A random-field ferromagnet on the honeycomb lattice, repeating every 32 sites

The infinite honeycomb lattice consists of the integer points (x, y) with x − y not divisible by 3, with metric R² = x² + xy + y². Spins σ = ±1 have H = −Σ J σσ′ − Σ η σ, with bonds on the pairs at R² = 1. The couplings have periods (4,4) and (−4,8). A cell's sites are a (1,0), b (0,1), c (2,1), d (0,2), e (1,2), f (3,2), g (−1,3), h (1,3), i (2,3), j (4,3), k (−1,4), l (0,4), m (2,4), n (3,4), o (−2,5), p (0,5), q (1,5), r (3,5), s (−2,6), t (−1,6), u (1,6), v (2,6), w (−3,7), x (−1,7), y (0,7), z (2,7), A (−2,8), B (0,8), C (1,8), D (−1,9), F (1,9), G (0,10). Two letters name a bond, which may cross into the next cell. Unless listed, J = 1 and η = 0.

Sample 1: η = −1 on r; η = 1 on e, i, o, p, u; η = −2 on s; η = 2 on a, n, B; η = −3 on A.
Sample 2: η = −1 on g; η = 1 on z; η = −2 on e, f, o, C; η = 2 on w; η = −3 on c, i, m, r.
Sample 3: η = −1 on w, C; η = 1 on b, e, q, t, G; η = −2 on h, i, p, y, A; η = 2 on g, n, B; η = −3 on u, F; η = 3 on d, f, m, r.
Sample 4: η = −1 on v; η = 1 on f, A, G; η = −2 on g, i, l, o, w; η = 2 on r, x, y; η = −3 on d, e, h, m; η = 3 on n, u.

Bound each sample's ground-state energy per cell, E₀, over all configurations of the infinite lattice.

Per cell, E = −S + 2W, where S is the sum of the strengths |J| and |η|, and W is that sum over the broken (positive) terms. A path of bonds between opposite fields, written [a…b], must break a bond or an end's field. If such paths are weighted so that those through each term add to at most its strength, their total weight is at most W. Those tried here repeat no letter and have at most 6 terms.

Sample 1 has S = 65. Its shortest candidates have 3 terms ([aA], [nr], [os]), and the best weights give W ≥ 3. Breaking aA, nr, os in every cell would pay for these, but gives [aws] no break. Allowing up to 4, 5 terms (8, 15 candidates) gives 5, 6.
The certificate puts weight 1 on [aA], [nr], [os], [aws], [ecA], [AxyB]. So E₀ ≥ −65 + 2·6 = −53.
Setting σ = +1 on the whole cell breaks r, s, A (a single letter is a field), so W = 6 and E₀ = −53. The shortest paths proved 50% of W.

Sample 2 has S = 72. Its shortest candidates have 3 terms ([gz], [zC]), and the best weights give W ≥ 1. Breaking z in every cell would pay for these, but gives [osw] no break. Allowing up to 4, 5 terms (4, 12 candidates) gives 2, 3.
The certificate puts weight 1 on [zC], [osw], [rnjw]. So E₀ ≥ −72 + 2·3 = −66.
Setting σ = −1 on the whole cell breaks w, z, so W = 3 and E₀ = −66. The shortest paths proved 33% of W.

Sample 3 has S = 89. Its shortest candidates have 3 terms ([BC], [FG], [eh], [fi], [im], [pq], [pt], [qu], [yB]), and the best weights give W ≥ 8. Breaking eh, fi, im, pt, yB, BC, FG, q in every cell would pay for these, but gives [baw] no break. Allowing up to 4, 5 terms (33, 75 candidates) gives 14, 15.
The certificate puts weight 1 on [fi], [im], [pt], [qu], [yB], [FG], [baA], [deh], [ecA], [gzC], [mqp], [njw], [rvu], [BCF], [gkoF]. So E₀ ≥ −89 + 2·15 = −59.
Setting σ = +1 only on b, c, d, e, f, g, j, m, n, r, B, D, G breaks ab, cA, eh, fi, gk, gz, im, jw, mq, rv, yB, BC, FG, q, t, so W = 15 and E₀ = −59. The shortest paths proved 53% of W.

Sample 4 has S = 86. Its shortest candidates have 3 terms ([fi], [mn], [rv], [uv]), and the best weights give W ≥ 3. Breaking fi, mn, v in every cell would pay for these, but gives [dbr] no break. Allowing up to 4, 5 terms (18, 47 candidates) gives 8, 11.
The certificate puts weight 1 on [fi], [mn], [rv], [dbr], [mqu], [njw], [oFG], [waA], [ecAx], [gzvu], [ostx]. So E₀ ≥ −86 + 2·11 = −64.
Setting σ = −1 only on a, b, d, e, g, h, i, k, l, m, o, p, q, s, t, w breaks aA, br, ce, fi, gz, jw, mn, oF, qu, tx, v, so W = 11 and E₀ = −64. The shortest paths proved 27% of W.

All this took 0.2 s, with the cell's paths already listed.